BHe⁶⁺ at a bond length of 0.2: bounding the mean inverse distance from the nucleus of charge 5 from both sides by a moment bootstrap

An electron moves around two fixed nuclei on the z axis: A, of charge 5, at z = −0.1, and B, of charge 2, at z = 0.1. The boron nucleus is A, not B. The electron's distances are a from A and b from B. E is the ground-state energy. In atomic units, without the constant Coulomb energy between A and B,
  H = −∇²/2 + V, with V = −5/a − 2/b.
Take it as known from a trial state that E ≤ −20.612. The trial state's other means are not bounds, however. The task is to bound the mean inverse distance from the nucleus of charge 5 in the exact state, without a basis set.

Use the prolate spheroidal coordinates λ = 5(a + b) and μ = 5(a − b), and let p = λ² − μ², so that λ ≥ 1, −1 ≤ μ ≤ 1 and V = 30μ/p − 70λ/p. The lowest state is unique and has no nodes, so it is a function of λ and μ. With Δ = ∇²,
  |∇λ|² = 100(λ² − 1)/p, |∇μ|² = 100(1 − μ²)/p, ∇λ·∇μ = 0, Δλ = 200λ/p, Δμ = −200μ/p.
The quantity to bound is the mean of O = 10λ/p − 10μ/p. In the trial state, which comes from a large variational calculation, this mean is about 5.65 (computed).

Let ψ be the lowest state, ⟨X⟩ the mean of X with weight |ψ|², and g = ∇ ln ψ. For any function f, ⟨f(H − E)⟩ = 0, which after integrating by parts reads
  ⟨f|g|²/2 + f(V − E) − Δf/4⟩ = 0.
For any vector field Y, integrating by parts gives
  ⟨Y·g + div Y/2⟩ = 0,
where div(h∇v) = ∇h·∇v + hΔv. Here Y and ∇f must stay bounded near the charges, have no jumps, and grow at most like a power, so that no boundary term is left. The bootstrap keeps a few of these identities, forgets that they come from a wave function, and allows any probability distribution of the configuration and of g that satisfies them. The bound is the most extreme mean of any allowed distribution. An identity that this distribution already satisfies can't improve it alone. One that it violates may not either, if other distributions tie with it. To prove a bound, add the identities with multipliers, so that f and Y become sums. Completing the square in g gives
  ⟨f(V − E) − Δf/4 + div Y/2 − |Y|²/(2f)⟩ ≤ 0, provided that f ≥ 0.
As f ≥ 0, this stays true with E raised to −20.612. Call the function in these brackets U. Then if O + U ≥ C everywhere, ⟨O⟩ ≥ C, and if O − U ≤ C everywhere, ⟨O⟩ ≤ C. “Proved” means that this was verified rigorously for all configurations by Bernstein subdivision. Proved bounds are rounded outwards. Limits are for ε → 0⁺, and a vanishing probability can still add to a mean that is large there. The distributions are rounded, so they meet even the kept identities only to within about 3% of their terms.

Each round scans a list of 26 simple identities (27 for the upper bound) for single additions, taking each f with its matching Y. It also looks for groups, by adding all the identities up to some degree and, if they gain, dropping the least useful in turn. It sets aside additions that gain too little, are numerically doubtful, or would bring more than 6 new identities or 14 in all. Of the rest it keeps the one with the largest estimate of ln(old gap/new gap)/(n + 1), even if another has a better bound. Here n is the number of identities added, and the gap is to the trial state's mean of O. Any other additions shown are picked afterwards, and only if their bounds are worse and don't nearly tie. The tests on the distributions also come afterwards, and play no part in the choice.

First the lower bound. Start with (1) and (2):
  (1) f = 1: ⟨|g|²⟩/2 + 30⟨μ/p⟩ − 70⟨λ/p⟩ − E = 0.
  (2) Y = ∇λ: ⟨∇λ·g⟩ + 100⟨λ/p⟩ = 0.
With f = 0.332 and Y = 0.133∇λ, ⟨O⟩ ≥ 4.17 is proved.
The allowed distribution with the smallest ⟨O⟩ is about this one (computed), which no wave function has:
  probability 1 at λ = 6, μ = 1 (on the axis, 0.50 from B), with g = −0.401∇λ
  probability 0.28ε at λ = 1, μ = ε − 1 (at A), with g = −0.401∇λ
  probability 0.18ε at λ = 1 + ε, μ = 1 (at B), with g = −0.401∇λ

Round 1. Some of the candidate identities, tested on this distribution with E = −20.612:
  (3) f = μ: ⟨μ|g|²⟩/2 + 50⟨μ/p⟩ − 70⟨λμ/p⟩ + 30⟨μ²/p⟩ − E⟨μ⟩ = 0.
    Here the left side is 8.0 − 1.1 − 8.5 + 7.8 + 20.6 ≈ 26.8.
  (4) Y = μ∇λ: ⟨μ∇λ·g⟩ + 100⟨λμ/p⟩ = 0.
    Here the left side is −40.1 + 12.1 ≈ −28.0.
  (5) Y = μ∇μ: ⟨μ∇μ·g⟩ + 50⟨1/p⟩ − 150⟨μ²/p⟩ = 0.
    Here the left side is 0 + 12.9 − 38.8 ≈ −25.9.
  (6) f = λ: ⟨λ|g|²⟩/2 − 50⟨λ/p⟩ − 70⟨λ²/p⟩ + 30⟨λμ/p⟩ − E⟨λ⟩ = 0.
    Here the left side is 48 − 20 − 88 + 4 + 124 ≈ 68.
  (7) Y = λ∇λ: ⟨λ∇λ·g⟩ + 150⟨λ²/p⟩ − 50⟨1/p⟩ = 0.
    Here the left side is −241 + 189 − 13 ≈ −65.
  (8) Y = λ∇μ: ⟨λ∇μ·g⟩ − 100⟨λμ/p⟩ = 0.
    Here the left side is 0 − 12.1 ≈ −12.1.
  (9) Y = ∇μ: ⟨∇μ·g⟩ − 100⟨μ/p⟩ = 0.
    Here the left side is 0 + 2.14 ≈ 2.14.
Adding identities to those kept so far would give (computed):
  (3) and (4): ⟨O⟩ ≥ 4.22
  (5), (6), (7) and (8): ⟨O⟩ ≥ 5.18
  (9): no gain (meaning under about 1% of what is left to gain)
  (4): no gain
  (6) and (7): ⟨O⟩ ≥ 4.30
Keep (5), (6), (7) and (8). Leaving one of them out would give, for example (computed):
  (5), (6) and (8) alone: ⟨O⟩ ≥ 4.60
  (5), (6) and (7) alone: ⟨O⟩ ≥ 4.70
With f = 0.374 + 0.12λ and Y = (0.21 + 0.074λ)∇λ + (0.04λ − 0.05μ)∇μ, ⟨O⟩ ≥ 5.16 is proved.

Round 2. Some of the candidate identities:
  (10) Y = λμ∇μ: ⟨λμ∇μ·g⟩ + 50⟨λ/p⟩ − 150⟨λμ²/p⟩ = 0.
Adding identities to those kept so far would give (computed):
  (9): ⟨O⟩ ≥ 5.26
  (4): ⟨O⟩ ≥ 5.23
  (10): ⟨O⟩ ≥ 5.43
Keep (10). With f = 0.34 + 0.17133λ and Y = (0.203 + 0.11λ)∇λ + (0.054λ − 0.013μ − 0.02λμ)∇μ, ⟨O⟩ ≥ 5.41 is proved.
The allowed distribution with the smallest ⟨O⟩ is about this one (computed), which no wave function has:
  probability 0.791 at λ = 2.36, μ = −0.46 (0.19 from A), with g = −0.621∇λ − 0.208∇μ
  probability 0.16 at λ = 1.9, μ = 1 (on the axis, 0.090 from B), with g = −0.619∇λ − 0.078∇μ
  probability 0.049 at λ = 1, μ = −0.3 (between A and B, 0.070 from A), with g = −0.612∇λ − 0.12∇μ
  probability 0.52ε at λ = 1/ε + 1, μ = 1 (far away, on the axis, on the side of B), with g = −0.642∇λ − 0.198∇μ

Round 3. Some of the candidate identities, tested on this distribution with E = −20.612:
  (3) as above.
    Here the left side is −3.04 − 1.14 + 4.20 + 2.92 − 4.50 ≈ −1.56.
  (4) as above.
    Here the left side is 9.37 − 5.99 ≈ 3.38.
  (9) as above.
    Here the left side is −3.01 + 2.28 ≈ −0.73.
  (11) f = μ²: ⟨μ²|g|²⟩/2 − 50⟨1/p⟩ + 150⟨μ²/p⟩ − 70⟨λμ²/p⟩ + 30⟨μ³/p⟩ − E⟨μ²⟩ = 0.
    Here the left side is 5.9 − 13.1 + 14.6 − 13.7 + 1.4 + 6.8 ≈ 1.9.
  (12) Y = μ²∇λ: ⟨μ²∇λ·g⟩ + 100⟨λμ²/p⟩ = 0.
    Here the left side is −18.8 + 19.5 ≈ 0.7.
  (13) Y = μ²∇μ: ⟨μ²∇μ·g⟩ + 100⟨μ/p⟩ − 200⟨μ³/p⟩ = 0.
    Here the left side is −0.57 − 2.28 − 9.10 ≈ −11.95.
Adding identities to those kept so far would give (computed):
  (3) and (4): ⟨O⟩ ≥ 5.430
  (3), (4), (9), (11), (12) and (13): ⟨O⟩ ≥ 5.630
  (9): no gain
Keep (3), (4), (9), (11), (12) and (13). Leaving one of them out would give, for example (computed):
  (3), (4), (9), (11) and (12) alone: ⟨O⟩ ≥ 5.553
  (3), (4), (9), (11) and (13) alone: ⟨O⟩ ≥ 5.610
With f = 0.3033 + 0.16977λ + 0.204μ − 0.031μ² and Y = (0.1765 + 0.109λ + 0.13μ − 0.022μ²)∇λ + (0.109 + 0.043λ + 0.0125μ − 0.016λμ − 0.033μ²)∇μ, ⟨O⟩ ≥ 5.6291 is proved.

Round 4. Some of the candidate identities:
  (14) Y = μ³∇λ: ⟨μ³∇λ·g⟩ + 100⟨λμ³/p⟩ = 0.
  (15) Y = λμ²∇λ: ⟨λμ²∇λ·g⟩ + 150⟨λ²μ²/p⟩ − 50⟨μ²/p⟩ = 0.
  (16) f = λ²: ⟨λ²|g|²⟩/2 + 50⟨1/p⟩ − 150⟨λ²/p⟩ − 70⟨λ³/p⟩ + 30⟨λ²μ/p⟩ − E⟨λ²⟩ = 0.
  (17) Y = λ²∇λ: ⟨λ²∇λ·g⟩ + 200⟨λ³/p⟩ − 100⟨λ/p⟩ = 0.
Adding identities to those kept so far would give (computed):
  (14): ⟨O⟩ ≥ 5.6369
  (15): no gain
  (16) and (17): ⟨O⟩ ≥ 5.6308
Keep (14). With f = 0.30014 + 0.1729λ + 0.201μ − 0.0235μ² and Y = (0.17585 + 0.11098λ + 0.13μ − 0.017μ² − 0.003μ³)∇λ + (0.108 + 0.0433λ + 0.02174μ − 0.0176λμ − 0.031μ²)∇μ, ⟨O⟩ ≥ 5.6365 is proved.

Now the upper bound. Start with (1) and (2).
With f = 0.3 and Y = 0.5∇λ, ⟨O⟩ ≤ 36 is proved.

Round 1. Adding identities to those kept so far would give (computed):
  (6) and (7): ⟨O⟩ ≤ 28.7
  (9): ⟨O⟩ ≤ 9.8
  (4): no gain
  (5) and (9): ⟨O⟩ ≤ 6.8
  (5): ⟨O⟩ ≤ 11.2
Keep (5) and (9). With f = 0.81 and Y = 0.59∇λ + (0.35 − 0.1μ)∇μ, ⟨O⟩ ≤ 6.86 is proved.
The allowed distribution with the largest ⟨O⟩ is about this one (computed), which no wave function has:
  probability 0.85 at λ = 1.91, μ = −0.56 (0.14 from A), with g = −0.728∇λ − 0.501∇μ
  probability 0.15 at λ = 1.9, μ = 1 (on the axis, 0.090 from B), with g = −0.728∇λ − 0.309∇μ

Round 2. Some of the candidate identities, tested on this distribution with E = −20.612:
  (4) as above.
    Here the left side is 16.6 − 16.3 ≈ 0.3.
  (11) as above.
    Here the left side is 10.3 − 15.6 + 20.6 − 18.3 + 0.4 + 8.6 ≈ 6.0.
  (12) as above.
    Here the left side is −26.3 + 26.2 ≈ −0.1.
  (13) as above.
    Here the left side is −2.75 − 8.53 − 2.54 ≈ −13.82.
Adding identities to those kept so far would give (computed):
  (4): no gain
  (11) and (12): ⟨O⟩ ≤ 6.57
  (13): ⟨O⟩ ≤ 6.54
Keep (13). With f = 0.98 and Y = 0.69∇λ + (0.42 − 0.12μ − 0.025μ²)∇μ, ⟨O⟩ ≤ 6.58 is proved.
The allowed distribution with the largest ⟨O⟩ is about this one (computed), which no wave function has:
  probability 0.718 at λ = 1.94, μ = −0.21 (0.17 from A), with g = −0.704∇λ − 0.453∇μ
  probability 0.2 at λ = 1.94, μ = −1 (on the axis, 0.094 from A), with g = −0.704∇λ − 0.526∇μ
  probability 0.082 at λ = 1.94, μ = 1 (on the axis, 0.094 from B), with g = −0.704∇λ − 0.281∇μ

Round 3. Some of the candidate identities, tested on this distribution with E = −20.612:
  (6) as above.
    Here the left side is 42.9 − 28.6 − 77.7 − 4.8 + 40.0 ≈ −28.2.
  (7) as above.
    Here the left side is −111 + 167 − 15 ≈ 41.
  (8) as above.
    Here the left side is −16.2 + 16.1 ≈ −0.1.
  (16) as above.
    Here the left side is 83 + 15 − 167 − 151 − 9 + 78 ≈ −151.
  (3) as above.
    Here the left side is −6.1 − 4.2 + 11.3 + 3.3 − 5.5 ≈ −1.2.
  (4) as above.
    Here the left side is 16.2 − 16.1 ≈ 0.1.
Adding identities to those kept so far would give (computed):
  (6) and (7): no gain
  (8): no gain
  (6) and (16): ⟨O⟩ ≤ 6.04
  (3) and (4): ⟨O⟩ ≤ 6.42
Keep (6) and (16). Leaving one of them out would give, for example (computed):
  (16) alone: no gain
  (6) alone: no gain
With f = 1.8457 − 0.06λ + 0.006λ² and Y = 1.139∇λ + (0.666 − 0.2μ − 0.035μ²)∇μ, ⟨O⟩ ≤ 6.06 is proved.
The allowed distribution with the largest ⟨O⟩ is about this one (computed), which no wave function has:
  probability 0.535 at λ = 1.72, μ = −0.24 (0.15 from A), with g = −0.647∇λ − 0.404∇μ
  probability 0.36 at λ = 4.24, μ = 0.57 (0.37 from B), with g = −0.67∇λ − 0.318∇μ
  probability 0.06 at λ = 1.85, μ = 1 (on the axis, 0.085 from B), with g = −0.649∇λ − 0.246∇μ
  probability 0.045 at λ = 1.3, μ = −1 (on the axis, 0.030 from A), with g = −0.641∇λ − 0.467∇μ

Round 4. Some of the candidate identities, tested on this distribution with E = −20.612:
  (17) as above.
    Here the left side is −504 + 559 − 53 ≈ 2.
  (3) as above.
    Here the left side is 2.65 − 3.65 + 4.61 + 3.22 + 1.89 ≈ 8.72.
  (4) as above.
    Here the left side is −8.62 − 6.58 ≈ −15.20.
  (7) as above.
    Here the left side is −150 + 166 − 15 ≈ 1.
  (8) as above.
    Here the left side is −13.9 + 6.6 ≈ −7.3.
  (18) Y = λμ∇λ: ⟨λμ∇λ·g⟩ + 150⟨λ²μ/p⟩ − 50⟨μ/p⟩ = 0.
    Here the left side is −49.9 + 7.9 + 3.7 ≈ −38.3.
Adding identities to those kept so far would give (computed):
  (17): no gain
  (3), (4), (7) and (8): ⟨O⟩ ≤ 5.86
  (3) and (4): ⟨O⟩ ≤ 5.94
  (7): ⟨O⟩ ≤ 6.02
  (18): ⟨O⟩ ≤ 6.03
Keep (3), (4), (7) and (8). Leaving one of them out would give, for example (computed):
  (3), (4) and (7) alone: ⟨O⟩ ≤ 5.92
  (3), (4) and (8) alone: ⟨O⟩ ≤ 5.92
With f = 1.5058 − 0.137λ − 0.195μ + 0.005λ² and Y = (0.9031 − 0.055λ − 0.12μ)∇λ + (0.485 − 0.04λ − 0.213μ − 0.011μ²)∇μ, ⟨O⟩ ≤ 5.87 is proved.

Together, 5.6365 ≤ ⟨O⟩ ≤ 5.87.